Consistent marginals for the Ising chain with a Dzyaloshinskii–Moriya term

Each site n ∈ ℤ has a spin ½, with Pauli matrices Xₙ, Yₙ, Zₙ, and

H = Σₙ [−XₙXₙ₊₁ + 2 ZₙXₙ₊₁ − 2 (XₙZₙ₊₁ + Zₙ)].

Bound the ground-state energy per site, e, by requiring a cluster's density matrix to look translation invariant.

Gaps and percentages come from the printed, rounded numbers.

On sites 1, 2, sharing each term equally among its copies gives

K = −X₁X₂ + 2 Z₁X₂ − 2 X₁Z₂ − Z₁ − Z₂,

whose translates add up to H. The lowest of the 4 levels of K is −√21 ≈ −4.5826. So e ≥ −4.583 (bounds are verified and rounded outwards). Averaged over translations, the true state has the same reduced density matrix (marginal) on sites 1 and on 2, and minimizing ⟨K⟩ under that condition raises the bound to −4.124. To see what matters, each row below requires one more operator to have the same mean on all its copies in the cluster. Each was picked for its gain and simplicity, from up to 13 tried at that step.

operator | copies' means in the previous optimal density matrix | e ≥ | part of the full gain so far
Xₙ | 0.31, −0.31 | −4.124 | 100%

The multipliers of these conditions add terms that cancel between translates. Rounded, they give the certificate

K′ = −X₁X₂ + 2 Z₁X₂ − 2 X₁Z₂ − Z₁ − Z₂ + 1.25 X₁ − 1.25 X₂.

On ↑↑, ↑↓, ↓↑, ↓↓ the matrix is [[−2, 0.75, −0.75, −1], [0.75, 0, −1, 3.25], [−0.75, −1, 0, −3.25], [−1, 3.25, −3.25, 2]]. The lowest of the 4 levels of K′ is (2 − √105)/2 ≈ −4.1235. So e ≥ −4.124.

On sites 1, 2, 3, equal shares give −3.703, and equal marginals on 1, 2 and on 2, 3 give −3.105.

operator | copies' means in the previous optimal density matrix | e ≥ | part of the full gain so far
Xₙ | 0.72, 0.00, −0.72 | −3.130 | 96%
Zₙ | 0.27, 0.13, 0.27 | −3.108 | 99.5%

Rounded, the multipliers of these conditions give

K″ = −0.5 X₁X₂ − 0.5 X₂X₃ + Z₁X₂ + Z₂X₃ − X₁Z₂ − X₂Z₃ − 0.5 Z₁ − Z₂ − 0.5 Z₃ + 0.5 X₁ − 0.5 X₃.

The lowest of the 8 levels of K″ is −3.1099. The lowest is a root of λ⁴ + 2λ³ − 7λ² − 12λ − 3. So e ≥ −3.110. The last row's −3.108 uses the multipliers before rounding, and the full −3.105 uses all the conditions, in separate certificates.

Matrix-product states of bond dimension χ give e ≤ −2.799 (χ = 2), −2.840 (χ = 4), −2.858 (χ = 8), −2.860 (χ = 16) and −2.861 (χ = 32). The best product state found has −2.362, so the correlation energy is about 0.499. The table's three lower bounds impose no condition, equal means for the terms of H, and equal marginals. The gap from the third to −2.861 is given relative to the correlation energy.

cluster | states | no condition | terms of H | marginals | gap | time
1, 2 | 4 | −4.583 | −4.583 | −4.124 | 253% | 0.3 s
1, 2, 3 | 8 | −3.703 | −3.518 | −3.105 | 49% | 0.01 s
1…4 | 16 | −3.436 | −3.142 | −3.064 | 41% | 0.01 s
1…5 | 32 | −3.158 | −3.029 | −2.965 | 21% | 0.02 s
1…6 | 64 | −3.218 | −2.994 | −2.946 | 17% | 0.1 s
1…7 | 128 | −3.201 | −2.954 | −2.908 | 9.4% | 2 s

Hence −2.908 ≤ e ≤ −2.861. The lower bound comes from the marginals on sites 1…7, by a separate certificate that is not printed. On sites 1…7, operators outside H close 49% of the gap left at −2.954.

uncertified mean (a selection) | optimum on 2 spins | on 7 | trial state
XₙXₙ₊₁ | 0.243 | 0.163 | 0.166
ZₙXₙ₊₁ | −0.970 | −0.571 | −0.549
XₙZₙ₊₁ | 0.970 | 0.571 | 0.549
Zₙ | 0.000 | 0.230 | 0.249

The optimum has entropy under 0.01 bits on sites 1, 2 but 1.00 on 1, a drop that no translation-invariant state can have. On 1…7 the drop is 0.26 bits.

With coefficient g on O = Zₙ, equal marginals within sites 1…6 and freshly optimized trial states with χ ≤ 16 give:

g | e ≥ | e ≤ | product state | gap | ⟨O⟩ at the optimum | in the trial state
−0.5 | −2.754 | −2.640 | −2.081 | 20% | 0.033 | 0.056
−1 | −2.785 | −2.682 | −2.136 | 19% | 0.092 | 0.114
−2 | −2.946 | −2.860 | −2.362 | 17% | 0.239 | 0.249
−3 | −3.266 | −3.208 | −3.000 | 28% | 0.372 | 0.485
−4 | −4.062799 | −4.062764 | −4.000000 | 0.056% | 0.984 | 0.984